Bounding H² instead of H: four Pauli strings on two qubits

Each site has a spin ½ with Pauli matrices X, Y, Z, and a string is a product of these. Enclose the lowest eigenvalue E₀ of
  (a) H = X₁X₂ + 2Y₁X₂ − X₁Z₂ + Y₁Z₂
  (b) H = 4X₁X₂ − 2Y₁X₂ + 3X₁Z₂ − Y₁Z₂
  (c) H = X₁X₂ − Y₁X₂ + X₁Z₂ − 2Y₁Z₂
  (d) H = X₁X₂ − 2Y₁X₂ − 2X₁Z₂ + 3Y₁Z₂

Bounds are rounded outwards (lower ones down, upper ones up). Percentages come from the rounded numbers as printed.

(a) A sum Σ aP of mutually anticommuting strings squares to Σ a², so it is at least −√(Σ a²). Splitting the terms into such groups,
  X₁X₂ + 2Y₁X₂ ≥ −√(1 + 4) = −√5
  −X₁Z₂ + Y₁Z₂ ≥ −√(1 + 1) = −√2
and E₀ ≥ −√2 − √5 ≥ −3.6503.

In H², only commuting pairs leave cross terms:
  2(X₁X₂)(Y₁Z₂) = 2Z₁Y₂
  2(2Y₁X₂)(−X₁Z₂) = 4Z₁Y₂
So H² = 7 + 6Z₁Y₂.

Grouping again,
  6Z₁Y₂ ≤ 6
Thus H² ≤ 13 and E₀ ≥ −√13 ≥ −3.6056.

For an upper bound, take the state (unnormalized, with Z = 1 on ↑):
  5|↑↑⟩ + 5i|↑↓⟩ + (4 − 3i)|↓↑⟩ + (−3 − 4i)|↓↓⟩ on sites 1 and 2, with ⟨X₁X₂⟩ = ⟨Y₁Z₂⟩ = −3/5, ⟨X₁Z₂⟩ = 4/5, ⟨Y₁X₂⟩ = −4/5
This gives ⟨H⟩ = −3/5 + 2·(−4/5) − 4/5 − 3/5 = −18/5 = −3.6.

Hence −3.6056 ≤ E₀ ≤ −3.6, a gap of 0.16% of the trial energy's depth below the spectrum's mean (at 0). Numerically (uncertified) E₀ ≈ −3.60555, so the upper bound has all of the slack, but for rounding.

(b) Grouping the terms,
  4X₁X₂ + 3X₁Z₂ ≥ −√(16 + 9) = −5
  −2Y₁X₂ − Y₁Z₂ ≥ −√(4 + 1) = −√5
and E₀ ≥ −5 − √5 ≥ −7.2361.

The cross terms are
  2(4X₁X₂)(−Y₁Z₂) = −8Z₁Y₂
  2(−2Y₁X₂)(3X₁Z₂) = 12Z₁Y₂
So H² = 30 + 4Z₁Y₂.

Grouping again,
  4Z₁Y₂ ≤ 4
Thus H² ≤ 34 and E₀ ≥ −√34 ≥ −5.8310.

For an upper bound, take the state:
  6|↑↑⟩ + 6i|↑↓⟩ + (−5 − 3i)|↓↑⟩ + (−3 + 5i)|↓↓⟩ on sites 1 and 2, with ⟨X₁X₂⟩ = ⟨Y₁Z₂⟩ = −18/35, ⟨X₁Z₂⟩ = −6/7, ⟨Y₁X₂⟩ = 6/7
This gives ⟨H⟩ = 4·(−18/35) − 2·(6/7) + 3·(−6/7) + 18/35 = −204/35 ≤ −5.8285.

Hence −5.8310 ≤ E₀ ≤ −5.8285, a gap of 0.043% of the trial energy's depth below the spectrum's mean (at 0). Numerically E₀ ≈ −5.83095, so the upper bound has all of the slack, but for rounding.

(c) Grouping the terms,
  X₁X₂ − Y₁X₂ ≥ −√(1 + 1) = −√2
  X₁Z₂ − 2Y₁Z₂ ≥ −√(1 + 4) = −√5
and E₀ ≥ −√2 − √5 ≥ −3.6503.

The cross terms are
  2(X₁X₂)(−2Y₁Z₂) = −4Z₁Y₂
  2(−Y₁X₂)(X₁Z₂) = 2Z₁Y₂
So H² = 7 − 2Z₁Y₂.

Grouping again,
  −2Z₁Y₂ ≤ 2
Thus H² ≤ 9 and E₀ ≥ −3.

For an upper bound, take the state with X₁X₂ = −1, Y₁Z₂ = 1. Only products of the fixed strings have nonzero means, so ⟨Y₁X₂⟩ = ⟨X₁Z₂⟩ = 0. This gives ⟨H⟩ = −1 − 2 = −3. The bounds meet, so E₀ = −3.

(d) Grouping the terms,
  X₁X₂ − 2Y₁X₂ ≥ −√(1 + 4) = −√5
  −2X₁Z₂ + 3Y₁Z₂ ≥ −√(4 + 9) = −√13
and E₀ ≥ −√5 − √13 ≥ −5.8417.

The cross terms are
  2(X₁X₂)(3Y₁Z₂) = 6Z₁Y₂
  2(−2Y₁X₂)(−2X₁Z₂) = −8Z₁Y₂
So H² = 18 − 2Z₁Y₂.

Grouping again,
  −2Z₁Y₂ ≤ 2
Thus H² ≤ 20 and E₀ ≥ −2√5 ≥ −4.4722.

For an upper bound, take the state:
  7|↑↑⟩ − 7i|↑↓⟩ + (6 − 3i)|↓↑⟩ + (3 + 6i)|↓↓⟩ on sites 1 and 2, with ⟨X₁X₂⟩ = 21/47, ⟨X₁Z₂⟩ = ⟨Y₁X₂⟩ = 42/47, ⟨Y₁Z₂⟩ = −21/47
This gives ⟨H⟩ = 21/47 − 2·(42/47) − 2·(42/47) + 3·(−21/47) = −210/47 ≤ −4.4680.

Hence −4.4722 ≤ E₀ ≤ −4.4680, a gap of 0.094% of the trial energy's depth below the spectrum's mean (at 0). Numerically E₀ ≈ −4.47214, so the upper bound has all of the slack, but for rounding.